Classical Heisenberg spins on the diamond lattice, with J₁, J₃ and J₅

The infinite diamond lattice has sites (0,0,0), (1,1,1), repeated with periods (2,2,0), (2,0,2) and (0,2,2), with metric R² = x² + y² + z². Each site has a classical unit vector S in three dimensions, and H = Σ J Sᵢ·Sⱼ, counting each pair once, with couplings labelled by symmetry class.

class | R² | example | pairs per site
1 | 3 | (0,0,0) to (1,1,1) | 2
3 | 11 | (0,0,0) to (−3,1,1) | 6
5 | 19 | (0,0,0) to (3,3,1) | 6

Bound the ground-state energy per site, E₀, for (J₁, J₃, J₅) = (8, −2, −1), (20, 7, −3), (−6, −1, 1) and (−10, 5, 3).

Decimal bounds are rounded outwards (lower ones down, upper ones up). The field that saturates the spins is rounded up, and gaps come from the printed bounds.

The Luttinger–Tisza method relaxes |S| = 1 on every site to ⟨|S|²⟩ = 1 on average. The energy is then a quadratic form in Fourier modes, so E₀ ≥ min λ(k), where λ is the lowest eigenvalue of Λ = ½ Σ J e^(ik·r), summed over the separations r from one sublattice to another. Here k·r = ux + vy + wz, and the sublattices are those of (0,0,0) and (1,1,1). The nonzero upper entries are
Λ₁₂ = 2J₁(cos u cos v cos w − i sin u sin v sin w) + 2J₃(cos 3u cos v cos w + i sin 3u sin v sin w + cos u cos 3v cos w + i sin u sin 3v sin w + cos u cos v cos 3w + i sin u sin v sin 3w) + 2J₅(cos 3u cos 3v cos w − i sin 3u sin 3v sin w + cos 3u cos v cos 3w − i sin 3u sin v sin 3w + cos u cos 3v cos 3w − i sin u sin 3v sin 3w)

Symmetric points of the zone, with some exact eigenvalues, are:
k₁ = (0°, 0°, 0°): −2J₁ − 6J₃ − 6J₅, 2J₁ + 6J₃ + 6J₅
k₂ = (90°, 0°, 0°): 0 (×2)
k₃ = (90°, 45°, 0°): 0 (×2)
k₄ = (45°, 45°, 45°): 3J₃ − J₁ − 3J₅, J₁ − 3J₃ + 3J₅

For (8, −2, −1), in terms of each class's mean C = ⟨Sᵢ·Sⱼ⟩, the energy per site is E = 16C₁ − 12C₃ − 6C₅ ≥ −34. A squared sum of the spins a, b, c, … of a cluster is never negative, and averaging it over the cluster's symmetry images constrains these means. Brackets give the classes of its pairs. Elaborate squares can do better than simple ones, but are listed only where they match the best bound from λ.
On the tetrahedron a (0,0,0), b (2,2,0), c (3,−1,1), d (1,1,1) [ad, bd in class 1; ab, cd in a further class 2, with R² = 8; ac, bc in 3], ⟨|a + b − c + d|²⟩ = 4 + 4C₁ − 4C₃, so L₁ = 1 + C₁ − C₃ ≥ 0.
On the 5-site cluster a (0,0,0), b (2,2,0), c (3,−1,1), d (1,1,1), e (1,−1,3) [ad, bd in 1; ab, cd, ce, de in 2; ac, ae, bc in 3; be in 5], L₂ = ⟨|a + b − c + d − e|²⟩ = 5 + 4C₁ − 6C₃ − 2C₅ ≥ 0.
On the tetrahedron a (0,0,0), b (2,2,0), c (1,1,1), d (−1,1,3) [ac, bc in 1; ab, cd in 2; ad in 3; bd in 5], ⟨|a + b + c − d|²⟩ = 4 + 4C₁ − 2C₃ − 2C₅, so L₃ = 2 + 2C₁ − C₃ − C₅ ≥ 0. So E + 33/2 = 4L₁ + (1/2)L₂ + 5L₃ ≥ 0.
In floating point, λ = −2, 0, 0, −11 at the symmetric points. The least found is −11.1803, at k = (45°, 30°, 30°). A grid of N steps along each reciprocal period misses at most B(2π/N)²/8, where B sums bounds on Λ's second derivatives in those phases. With B = 441/8, the grids N = 8, 64 (refined only where needed, in interval arithmetic) have the least λ = −11.1507, −11.1803, and so prove E₀ ≥ −15.5, −11.247, in 1 s.
Coplanar spins at azimuth k·r + φ on the site at r (one φ for each sublattice), with k = (0°, 0°, 56°), φ = (0°, 180°), all at polar angle 90° (as whenever none is given), have C = (−0.559193, −0.046746, 0.465701) and E ≤ −11.1803. So −11.247 ≤ E₀ ≤ −11.1803. Relative to the size of the upper bound, the gaps were 204% (bonds), 48% (squares) and 0.60% (Luttinger–Tisza, all from the grid and rounding). The lower bound used only ⟨|S|²⟩ = 1, so it holds for every mode. The uniform mode has eigenvalue −2, so at magnetization M, E ≥ −11.247 + 9.247M², and a field h ≥ 18.50, which adds −hM, saturates the spins.

For (20, 7, −3), E = 40C₁ + 42C₃ − 18C₅ ≥ −100.
On the tetrahedron a (0,0,0), b (2,2,0), c (−1,−1,1), d (2,0,2) [ac in 1; ab, ad, bd in 2; cd in 3; bc in 5], ⟨|2a − b + 3c + 2d|²⟩ = 18 + 12C₁ + 12C₃ − 6C₅, so L₄ = 3 + 2C₁ + 2C₃ − C₅ ≥ 0. So E + 64 = 18L₄ + 4(1 + C₁) + 6(1 + C₃) ≥ 0.
Here λ = −64, 0, 0, −10 at the symmetric points. The least found is −64, at k₁.
Collinear spins with k = (0°, 0°, 0°), φ = (0°, 180°) have C = (−1, −1, −1) and E = −64. So E₀ = −64. The gaps were 56% (bonds) and 0 (squares).

For (−6, −1, 1), E = −12C₁ − 6C₃ + 6C₅ ≥ −24.
On a (−1,1,−1), b (1,3,−1), c (0,0,0), d (2,2,0), e (2,0,2) [ac, bd in 1; ab, cd, ce, de in 2; ad, bc in 3; ae, be in 5], L₅ = ⟨|a + b − c − d + e|²⟩ = 5 − 4C₁ − 4C₃ + 4C₅ ≥ 0. So E + 27/2 = (3/2)L₅ + 6(1 − C₁) ≥ 0.
Here λ = −12, 0, 0, 0 at the symmetric points. The least found is −12.1716, at k = (24.1°, 0°, 0°). With B = 81/2, the grids N = 8, 64, 8192 have the least λ = −12.1689, −12.1699, −12.1716, and so prove E₀ ≥ −15.3, −12.219, −12.1717, in 1 s.
Coplanar spins with k = (24.1°, 0°, 0°), φ = (0°, 0°) have C = (0.912834, 0.709900, 0.506967) and E ≤ −12.1716. So −12.1717 ≤ E₀ ≤ −12.1716. The gaps were 97% (bonds), 11% (squares) and 0.00082% (Luttinger–Tisza, all from the grid and rounding).

For (−10, 5, 3), E = −20C₁ + 30C₃ + 18C₅ ≥ −68.
On a (1,−1,−1), b (−1,1,−1), c (0,0,0), d (2,2,0), e (−1,−1,1), f (1,1,1), g (2,0,2), k (0,2,2) [ac, bc, ce, cf, df, fg, fk in 1; ab, ae, af, be, bf, cd, cg, ck, dg, dk, ef, gk in 2; ad, ag, bd, bk, eg, ek in 3; ak, bg, de in 5], ⟨|a + b − c + d + e − f + g + k|²⟩ = 8 − 10C₁ + 12C₃ + 6C₅, so L₆ = 4 − 5C₁ + 6C₃ + 3C₅ ≥ 0. So E + 28 = 4L₆ + 6(1 + C₃) + 6(1 + C₅) ≥ 0.
Here λ = −28, 0, 0, −16 at the symmetric points. The least found is −28, at k₁.
Collinear spins with k = (0°, 0°, 0°), φ = (0°, 180°) have C = (−1, −1, −1) and E = −28. So E₀ = −28. The gaps were 143% (bonds) and 0 (squares).